Bounds on ground-state correlations in the infinite-U Hubbard model on the stub chain at n = 2/3

Spin-½ electrons move on an infinite one-dimensional lattice with sites A, B and C in each cell, and the operators c are projected so that no site is doubly occupied. Each cell's bonds, with the far end's cell offset in brackets, are of two types:
  α (backbone): A–B, B–A(1)
  β (stubs): A–C
Coordination numbers are 3 for A, 2 for B, and 1 for C.

  H = −Σ_bonds t T_ij,

with T_ij = Σ_σ (c†_iσ c_jσ + h.c.) and n_i = n_i↑ + n_i↓. Here t = 1. There are n = 2/3 electrons per site, or 2 per cell, and e is the ground-state energy per site. What can be proved about ⟨S(A0)·S(C0)⟩ and ⟨n(B0)⟩, with S_i the spin at i, and about other local means, in any ground state averaged over the translations and point symmetries of H? Sites are named by position, so B1 is site B of cell 1.

Bounds and proved ranges are rounded outwards (lower ends down, upper ends up). Percentages and ratios come from the printed numbers.

Averaging also over spin rotations changes none of the means bounded here. The state's expectation values (moments) have the given density, and obey four more kinds of constraint. Minimizing and maximizing a mean over all symmetric moments that do so is a semidefinite program, whose dual certifies the range.

Positivity: ⟨O†O⟩ ≥ 0 for every O on one bond, and for all linear combinations of the following. Operators are taken from windows: those of radius 0 to 3, counted in bonds, around the sites A0 B0 hold 2, 5, 8 and 11 sites. The largest supplies c_i. That of radius 2 supplies S_i; n_i; c†_i c_j; c_i c_j; ñ_i c_j; S_i c_j; S_i S_j; ñ_i c_l. Here a pair i, j is a bond; l is two bonds from i; ñ_i = n_i − 2/3. Adjoints and all spin components are included. Positivity is also imposed for all O on the sites A0 B0 C0 A1 C1. These involve 815 moments and give e ≥ −0.5803.

Energy: a ground state lies below every trial state. Uncorrelated sites, filled at random, have energy 0. A Fermi sea with one fixed spin direction on each site (a net spin of 0.33 per site) gives e ≤ −0.5592. Matrix-product states of bond dimension 16 and 40 give e ≤ −0.5612 and −0.5614. So the moments' energy is held below −0.5614.

Stationarity: ⟨[H, O]⟩ = 0 for every number-conserving O. A search among O of low degree gave 16 independent equations with no new moments, raising the bound to −0.5798. Examples follow. We write S_ij = ½ c†_i σ c_j + h.c. (σ being the Pauli matrices).
O = Σ_σ c†_iσ c_jσ − h.c., with i = B1, j = A1, gives after merging equivalent terms
  −2⟨n(A1)⟩ + 2⟨n(B1)⟩ + ⟨T(B1,C1)⟩ − ⟨T(A1,A2)⟩ + ⟨T(B0,B1)⟩ − 0.5⟨n(A1) T(B1,C1)⟩ + 2⟨S(A1)·S(B1,C1)⟩ + 0.5⟨n(B1) T(A1,A2)⟩ − 2⟨S(B1)·S(A1,A2)⟩ − 0.5⟨n(A1) T(B0,B1)⟩ + 2⟨S(A1)·S(B0,B1)⟩ = 0.
From the best trial state's unrounded means these terms are about −1.0153, 1.4336, 0.1745, −0.1023, −0.0974, −0.0654, −0.3770, −0.0154, 0.1440, 0.0794 and −0.1587, which cancel to four decimals. Without stationarity, the moments found at the lowest and highest ⟨S(A0)·S(C0)⟩ make it −0.28 and −0.30.
O = Σ_σ c†_iσ c_jσ − h.c., with i = C0, j = A0, gives after merging equivalent terms
  −2⟨n(A0)⟩ + 2⟨n(C0)⟩ + 2⟨T(B0,C0)⟩ − ⟨n(A0) T(B0,C0)⟩ + 4⟨S(A0)·S(B0,C0)⟩ = 0.
From the best trial state's unrounded means these terms are about −1.02, 1.55, 0.35, −0.13 and −0.75, which cancel to two decimals. Without stationarity, the moments found at the lowest and highest ⟨S(A0)·S(C0)⟩ make it −0.03 and 0.01.

Stability: the state is a ground state of H − μN for some chemical potential μ, so ⟨O†[H − μN, O]⟩ ≥ 0. This is imposed for linear combinations of one-site operators from the window of radius 2. Since μ is unknown, they have to conserve N. For Hermitian O it is the sum rule ⟨[O, [H, O]]⟩ ≥ 0:
  O = n(A0) gives 2⟨T(A0,B0)⟩ + ⟨T(A0,C0)⟩ ≥ 0.

The table has the proved ranges as constraints are added, and then as some are weakened again.
constraints | ⟨S(A0)·S(C0)⟩ | ⟨n(B0)⟩ | seconds
single bonds and energy | −0.592 to 0.198 | 0.211 to 0.936 | 0.1
positivity and energy | −0.310 to 0.107 | 0.547 to 0.819 | 4
+ stationarity | −0.279 to 0.093 | 0.598 to 0.761 | 4
+ stability | −0.279 to 0.093 | 0.598 to 0.761 | 5
no energy ceiling | −0.586 to 0.196 | 0.306 to 0.974 | 4
no energy ceiling and no stability | −0.586 to 0.196 | 0.306 to 0.974 | 4
For ⟨S(A0)·S(C0)⟩, stationarity narrows the range by 11%. With no ceiling it is 2.1 times as wide. For ⟨n(B0)⟩, stationarity narrows the range by 40%. With no ceiling it is 4.1 times as wide.

With all constraints, the proved ranges are these, beside uncertified values.
mean | bonds apart | proved range | best trial state | mean field
⟨n(B0)⟩ | 0 | 0.598 to 0.761 | 0.717 | 0.724
⟨n(C0)⟩ | 0 | 0.735 to 0.852 | 0.776 | 0.776
⟨n(A0)⟩ | 0 | 0.476 to 0.573 | 0.508 | 0.500
⟨T(A0,B0)⟩ | 1 | 0.496 to 0.606 | 0.525 | 0.517
⟨T(A0,C0)⟩ | 1 | 0.473 to 0.692 | 0.635 | 0.643
⟨T(A0,A1)⟩ | 2 | −0.148 to 0.307 | 0.102 | 0.000
⟨T(B0,B1)⟩ | 2 | −0.278 to 0.446 | −0.097 | −0.171
⟨S(A0)·S(C0)⟩ | 1 | −0.279 to 0.093 | −0.134 | 0.071
⟨S(A0)·S(B0)⟩ | 1 | −0.150 to 0.076 | −0.057 | 0.074
⟨S(B0)·S(C0)⟩ | 2 | −0.292 to 0.138 | −0.232 | 0.136
⟨S(B0)·S(B1)⟩ | 2 | −0.433 to 0.250 | 0.077 | 0.129
⟨n(A0) n(B0)⟩ | 1 | 0.239 to 0.330 | 0.297 | 0.295
⟨n(A0) n(C0)⟩ | 1 | 0.248 to 0.415 | 0.295 | 0.285
⟨n(B0) n(C0)⟩ | 2 | 0.470 to 0.561 | 0.537 | 0.543
⟨n(A0) n(A1)⟩ | 2 | 0.208 to 0.332 | 0.258 | 0.250
⟨n(B0) n(B1)⟩ | 2 | 0.345 to 0.575 | 0.507 | 0.516

The sign of the spin correlation is left open for ⟨S(A0)·S(C0)⟩, ⟨S(A0)·S(B0)⟩, ⟨S(B0)·S(C0)⟩ and ⟨S(B0)·S(B1)⟩. The ranges prove, for instance, ⟨n(B0)⟩ > ⟨n(A0)⟩, ⟨n(C0)⟩ > ⟨n(A0)⟩, ⟨n(B0) n(C0)⟩ > ⟨n(A0) n(A1)⟩ and ⟨n(B0) n(B1)⟩ > ⟨n(A0) n(A1)⟩. They exclude none of the mean-field values. The energy itself is known to 3.3% of the 0.5614 gained over the uncorrelated sites: −0.5798 ≤ e ≤ −0.5614.